Delsarte–Yudin and Cohn–Woo three-point bounds for 35 particles on the sphere S⁵ with the logarithmic repulsion −ln r

N = 35 classical particles lie on the unit sphere in ℝ⁶, and r is the chord between two. The energy E sums −ln r over all 595 pairs, and E₀ is its minimum.

Bounds are rounded outwards (lower ones down, upper ones up). The percentages that pairs and triples leave or close come from the printed bounds, and shares of the slack are rounded so that they add up.

With t = x·y = 1 − r²/2, a pair has f(t) = −½ ln(2 − 2t). The zonal polynomials of S⁵ are P₁ = t, P₂ = (6t² − 1)/5, P₃ = (8t³ − 3t)/5, P₄ = (80t⁴ − 48t² + 3)/35, P₅ = (24t⁵ − 20t³ + 3t)/7, … By the addition theorem, each structure factor S_k = 1 + (2/35) Σ_pairs P_k(t) is a sum of squares. For h = Σ c_k P_k,
E = 612.5 c₀ − 17.5 h(1) + Σ_pairs (f − h) + 17.5 Σ_(k≥1) c_k S_k,
so E₀ ≥ 612.5 c₀ − 17.5 h(1) if h ≤ f and c₁, c₂, … ≥ 0.

Where should h touch f? The uniform moments are ⟨t^j⟩ = 0, 1/6, 0, 1/16, 0, … If S₁ to S_m vanished, a particle's 34 partners would have Σ t^j = 35⟨t^j⟩ − 1 = −1, 29/6, −1, 19/16, −1, … up to j = m. Rule m, the Gauss or Radau quadrature for these sums, puts w partners at each root t of a polynomial. As f's derivatives are nonnegative, its Hermite interpolant there is an h ≤ f. Each has c_k ≥ 0, and proves E₀ ≥ 17.5 Σ w f. The last column is the rule's own 1 + Σ w P_(m+1)(t), which no real configuration can make negative. All entries are calculated from the unrounded t and w.
m | polynomial | t (w) | f(t) | lower bound | S_(m+1)
1 | 34t + 1 | −1/34 (34) | −0.3611 | −214.9 | −5.8
2 | (t + 1)(198t − 23) | −1 (4.43), 0.116 (29.57) | −0.6931, −0.2848 | −201.17 | −5.4
3 | 168t² + 30t − 23 | −0.470 (14.33), 0.291 (19.67) | −0.5392, −0.1744 | −195.213 | −0.79
4 | (t + 1)(184t² + 14t − 23) | −1 (0.63), −0.394 (15.41), 0.318 (17.95) | −0.6931, −0.5125, −0.1555 | −194.799 | 0.95
At m = 5, 64t³ + 120t² + 6t − 15 has a root outside (−1, 1). Rule 4 has S₆ = 3.3, S₇ = −0.13, S₈ = 0.67, S₉ = 0.61, S₁₀ = 1.9. Imposing S_k ≥ 0 up to k = 18 gives −194.795.

For an explicit h of degree 4, round the nodes to −1, −0.4, −0.4, 0.3, 0.3 (doubled where h is tangent). Calculated unrounded and shown to 6 decimals, f's divided differences are
order 0: −0.693147, −0.51481, −0.51481, −0.168236, −0.168236
order 1: 0.297229, 0.357143, 0.495105, 0.714286
order 2: 0.099856, 0.197089, 0.313115
order 3: 0.074794, 0.165752
order 4: 0.069967
h = −0.693147 + 0.297229(t + 1) + 0.099856(t + 1)(t + 0.4) + 0.074794(t + 1)(t + 0.4)² + 0.069967(t + 1)(t + 0.4)²(t − 0.3)
= −0.347367 + 0.499875t + 0.263872t² + 0.179745t³ + 0.069967t⁴
= −0.299015 + 0.567279 P₁ + 0.254877 P₂ + 0.112341 P₃ + 0.030611 P₄.
Here f − h = (t + 1)(t + 0.4)²(t − 0.3)² f⁽⁵⁾(ξ)/120 ≥ 0, h(1) = 0.66609 and E₀ ≥ −194.81.

Could real particles follow rule 4? Call its shells A, B, C. The polynomials ℓ_a = Σ ℓ_ak P_k that are 1 on shell a and 0 on the others are 0.0522 + 0.0952 P₁ + 1.0431 P₂, 0.3499 − 1.5825 P₁ − 1.9324 P₂, 0.598 + 1.4873 P₁ + 0.8893 P₂. Sums of their products would be uniform averages, so a pair in shell c, at t, would carry 35 Σ ℓ_ak ℓ_bk P_k(t)/n_k − ℓ_a(1)δ_bc − ℓ_b(1)δ_ac triangles with the other sides a and b, where n_k = 1, 6, 20 counts harmonics. The table uses the unrounded t and ℓ, and takes each triangle on one of its sides.
ab on c | Gram determinant | count
AA on A | −4 | −0.435
AB on A | −1.942 | 1.156
AC on A | −0.466 | −1.086
BB on A | −0.62 | −3.789
BC on A | −0.006 | 18.045
CC on A | −0.403 | 0.995
BB on B | 0.413 | 4.772
BC on B | 0.688 | 9.795
CC on B | 0.564 | 7.416
CC on C | 0.762 | 10.553
The count is negative for AA on A, AC on A and BB on A. The count is positive, although a negative determinant forbids the triangle, for AB on A, BC on A and CC on A.

For three distinct particles x, y, z let u = x·y, v = x·z, p = y·z − uv and q = (1 − u²)(1 − v²). The zonal polynomials of the azimuths about x become Q₀ = 1, Q₁ = p, Q₂ = (5p² − q)/4, Q₃ = (7p³ − 3pq)/4, Q₄ = (21p⁴ − 14p²q + q²)/8, Q₅ = (33p⁵ − 30p³q + 5pq²)/8, … Averaged over triples, M_k[i, j] = 33⟨u^i v^j Q_k⟩ + ⟨u^(i+j) (1 − u²)^k⟩ is positive semidefinite, by the same addition theorem, and the Gram determinant requires q ≥ p². A semidefinite program adds this up to total degree D, and interval arithmetic verifies its bound.
D | moments | nearest shells t (w) with w > 0.06, uncertified | lower bound | seconds
8 | 40 | −1 (0.1), −0.88 (1), −0.38 (15.2), 0.25 (1.2), 0.33 (16.5) | −194.760 | 0.2
10 | 66 | …, −0.82 (0.8), −0.41 (11.5), −0.25 (3.9), 0.32 (17.3), 0.52 (0.1) | −194.721 | 0.7
12 | 101 | …, −0.74 (0.7), −0.54 (3.1), −0.33 (12.2), 0.18 (1.6), 0.33 (16) | −194.707 | 4.5
14 | 146 | …, −0.63 (2.2), −0.36 (12.6), −0.15 (1.1), 0.19 (2.4), 0.34 (15.1) | −194.695 | 8.9
16 | 203 | …, −0.44 (2.9), −0.33 (10.9), 0.07 (0.3), 0.25 (4.6), 0.35 (12.8) | −194.693 | 26

The best of 1000 numerical descents has, numerically, 6 kinds of site (12 + 8 + 8 + 4 + 2 + 1), with t from −0.989 to 0.541. Its verified energy gives −194.693 ≤ E₀ ≤ −194.589. Random positions average −173.54, so the correlation energy (the amount that the upper bound saves) is 21.05. Pairs alone leave 0.98% of the correlation energy. Triples close 17.0% of that at D = 8, 35.9% at D = 10, 42.7% at D = 12, 48.5% at D = 14 and 49.5% at D = 16, leaving 0.49%.

At D = 10 the gain over pairs (uncertified) falls to 91% without M₀, 14% without M₁, 37% without M₂ and 24% without M₃. It stays above 95% without any one of q ≥ p², M₄ and M₅. At D = 16, S₁ to S₈ are 0, 0.00043, 0, 0.059, 1.1, 2.7, 0.39, 0.60 in the relaxed optimum (where 0 means under 10⁻⁴) and 0, 0.00090, 0.0035, 0.079, 1.3, 2.2, 0.61, 0.66 in the trial. On the trial, the certificate's slack comes from penalized triangles (46%), M₃ (21%), M₂ (12%), M₄ (9%), M₁ (7%) and smaller terms (5%). No pair's slack can exceed the gap, so interval bounds on it show that a ground state has every r ≥ 0.28.